Diffusion coefficient of a lattice gas whose particles have two internal states

Each site of an infinite chain is empty (0) or holds one particle, in state X or Y. Strings of adjacent sites change at these rates:
X0 ⇌ 0X: 4 both ways
XY ⇌ YX: 2 both ways
X ⇌ Y: 1 both ways
XX ⇌ YY: 1 both ways
In equilibrium the sites are independent, and 0, X, Y have probabilities 3/5, 1/5, 1/5. Particles are conserved, so there is no gap: if nothing else is conserved, hydrodynamics predicts that a wave of small wave number k relaxes at the rate Dk². Bound the Green–Kubo coefficient D.

Bounds are rounded outwards (lower ones down, upper ones up). Percentages come from the printed bounds, and the one after “at least” is rounded down.

The density is 2/5, and the particle number's variance per site is χ = 6/25. By the Varadhan–Spohn formula, Dχ is the infimum of ΣPc(d + δG)². The sum is over the forward moves, of probability P, rate c and particle displacement d, and δG is the change in any weighted count G of local patterns. G = 0 gives Dχ ≤ (3/25)(4) = 12/25, so D ≤ 2.

Upper bounds. Let N count a pattern, with * for any site. Scaling one count optimally removes b²/A, where b = ΣPc·d·δG and A = ΣPc·δG². For G = N(XY) − N(YX), the flux Pc splits by (d, δG), apart from (0, 0), as (0, −2): 18/625, (0, −1): 12/125, (0, 1): 36/625, (1, 0): 192/625, (1, 1): 96/625, (1, 2): 12/625. The distinct gains from a pattern of up to 3 sites that contains no 0, alone or less its mirror image:
G | b | A | D ≤
N(XY) | 12/125 | 142/625 | 1.831
N(XXY) | 12/625 | 0.06477 | 1.977
N(XY) − N(YX) | 24/125 | 312/625 | 1.693
N(XXY) − N(YXX) | 24/625 | 0.1102 | 1.945
Together, N(XY) − N(YX) and N(X*Y) − N(Y*X) have A = [[312,−108], [−108,324]]/625 and b = (24/125, 0). The weights −A⁻¹b = (−10/23, −10/69) remove b·A⁻¹b, and give D ≤ 1.653.

Lower bounds. Take other reversible rates a, of either sign, on the same moves, such that forward minus backward rates in a window equal h(window less its last site) − h(window less its first). Then ΣPa·δG = 0 for every G, and Cauchy–Schwarz gives Dχ ≥ (ΣPad)²/Σ(Pa²/c).
With each rule padded to 2 sites (an odd extra site goes on the right), take a = 7 for X0→0X, 6 for XY→YX, 1 for XX→YX, 1 for XY→YY, −1 for XX→YY, and otherwise 0. Then h = 7[X], where brackets test a pattern. So Dχ ≥ (21/25)²/(231/100), and D ≥ 14/11.
With each rule padded to 3 sites (an odd extra site goes on the right), take a = 12 for X00→0X0, 12 for X0X→0XX, 12 for X0Y→0XY, 7 for XY0→YX0, 5 for XYX→YXX, 5 for XYY→YXY, 3 for 0XX→0YX, 3 for 0XY→0YY, −2 for XX0→XY0, −1 for XXX→XYX, −1 for XXY→XYY, −2 for YX0→YY0, −1 for YXX→YYX, −1 for YXY→YYY, −1 for XX0→YY0, 1 for XXX→YYX, 1 for XXY→YYY, and otherwise 0. Then h = 12[X*] − 3[XX] − 3[XY] + 3[YX] + 3[YY]. So Dχ ≥ (36/25)²/(1451/250), and D ≥ 1.488.

Optimizing over all patterns, or all such rates, within a window:
sites | independent choices of a | D ≥ | D ≤ | seconds
2 | 2 | 1.272 | 1.693 | <0.01
3 | 6 | 1.489 | 1.648 | 0.01
4 | 19 | 1.564 | 1.641 | 0.2
5 | 55 | 1.614 | 1.639 | 0.9
6 | 168 | 1.624 | – | 1

So 1.624 ≤ D ≤ 1.639, a width of 0.92% of the upper bound. The uncorrelated estimate G = 0 is too high by at least 22%. With the same rates at other densities (a on 5 sites, G on 4):
density | bound from G = 0 | D ≥ | D ≤
2/29 | 2.000 | 1.926 | 1.934
2/11 | 2.000 | 1.812 | 1.829
2/3 | 2.000 | 1.402 | 1.432
6/7 | 2.000 | 1.267 | 1.295